Bounds on ground-state correlations in the spinless model with two repulsions on the chain at n = 1/2

Spinless fermions move on an infinite one-dimensional lattice. The bonds are of two types:
  α: j–(j+1), with t = 1, V = 4
  β (farther pairs): j–(j+2), with t = 0, V = 2
Each site has four bonds.

  H = Σ_bonds [−t T_ij + V q_i q_j],

with T_ij = c†_i c_j + h.c. and q_i = n_i − ½. There are n = 1/2 fermions per site, and e is the ground-state energy per site. What can be proved about ⟨q_0 q_1⟩ and ⟨T_01⟩ and about other local means, in any ground state averaged over the translations and point symmetries of H?

Bounds and proved ranges are rounded outwards (lower ends down, upper ends up), and a tiny safety margin can shift even round values. Percentages and ratios come from the printed numbers.

Averaging also over the particle–hole symmetry changes none of the means bounded here. The state's expectation values (moments) have the given density, and obey four more kinds of constraint. Minimizing and maximizing a mean over all symmetric moments that do so is a semidefinite program, whose dual certifies the range.

Positivity: ⟨O†O⟩ ≥ 0 for every O on one bond, and for all linear combinations of the following. Operators are taken from windows: those of radius 0 to 7, counted in bonds, around the sites 0 1 2 3 4 5 hold 6, 10, 14, 18, 22, 26, 30 and 34 sites. The largest supplies c_i. That of radius 6 supplies n_i; c†_i c_j; c_i c_j; q_i c_j. Here a pair i, j is a bond. Adjoints are included. Positivity is also imposed for all O on the sites 0 1 2 3 4 5 6. These involve 724 moments and give e ≥ −1.09020.

Energy: a ground state lies below every trial state. Uncorrelated sites, filled at random, have energy 0. A Hartree–Fock state with about equal densities on all sites gives e ≤ −1.06694. Matrix-product states of bond dimension 16, 40 and 100 give e ≤ −1.08495, −1.08511 and −1.08513. So the moments' energy is held below −1.08513.

Stationarity: ⟨[H, O]⟩ = 0 for every number-conserving O. A search among O of low degree gave four independent equations with no new moments, raising the bound to −1.08979.

Stability: the state is a ground state of H − μN for some chemical potential μ, so ⟨O†[H − μN, O]⟩ ≥ 0. This is imposed for linear combinations of one-site operators from the window of radius 6. Particle–hole symmetry allows μ = 0, so they may add or remove particles. For Hermitian O it is the sum rule ⟨[O, [H, O]]⟩ ≥ 0:
  O = q_0 gives 2⟨T_01⟩ ≥ 0.

The table has the proved ranges as constraints are added, and then as some are weakened again.
constraints | ⟨q_0 q_1⟩ | ⟨T_01⟩ | seconds
single bonds and energy | −0.2500 to −0.0141 | −0.4149 to 1.0000 | <0.1
positivity and energy | −0.1362 to −0.1093 | 0.5961 to 0.6275 | 9
+ stationarity | −0.1275 to −0.1204 | 0.6058 to 0.6200 | 8
+ stability | −0.1275 to −0.1204 | 0.6058 to 0.6200 | 8
all four, with the mean-field ceiling −1.06694 | −0.1336 to −0.1156 | 0.5837 to 0.6204 | 8
no energy ceiling | −0.1830 to 0.0060 | −0.0001 to 0.6204 | 6
no energy ceiling and no stability | −0.1830 to 0.2500 | −0.5300 to 0.6204 | 6
For ⟨q_0 q_1⟩, stationarity narrows the range by 74%. With no ceiling it is 27 times as wide, and there stability cuts 56% of the range. For ⟨T_01⟩, stationarity narrows the range by 55%. With no ceiling it is 44 times as wide, and there stability cuts 46% of the range.

With all constraints, the proved ranges are these, beside uncertified values.
mean | bonds apart | proved range | best trial state | mean field
⟨T_01⟩ | 1 | 0.6058 to 0.6200 | 0.6137 | 0.6043
⟨T_03⟩ | 2 | −0.195 to −0.151 | −0.172 | −0.144
⟨T_05⟩ | 3 | 0.055 to 0.135 | 0.093 | 0.056
⟨T_07⟩ | 4 | −0.110 to 0.002 | −0.062 | −0.025
⟨q_0 q_1⟩ | 1 | −0.1275 to −0.1204 | −0.1241 | −0.1157
⟨q_0 q_2⟩ | 1 | 0.003 to 0.020 | 0.013 | 0.000
⟨q_0 q_3⟩ | 2 | −0.021 to 0.000 | −0.010 | −0.008
⟨q_0 q_4⟩ | 2 | −0.007 to 0.022 | 0.008 | 0.000
⟨q_0 q_6⟩ | 3 | −0.041 to 0.050 | 0.007 | 0.000
⟨q_0 q_5⟩ | 3 | −0.039 to 0.017 | −0.011 | −0.001
⟨q_0 q_8⟩ | 4 | −0.056 to 0.058 | 0.005 | 0.000
⟨q_0 q_7⟩ | 4 | −0.057 to 0.051 | −0.007 | −0.0003

The ranges prove, for instance, ⟨q_0 q_2⟩ > ⟨q_0 q_1⟩. They exclude the mean-field value of ⟨T_01⟩, ⟨T_03⟩, ⟨q_0 q_1⟩ and ⟨q_0 q_2⟩. The energy itself is known to 0.43% of the 1.08513 gained over the uncorrelated sites: −1.08979 ≤ e ≤ −1.08513.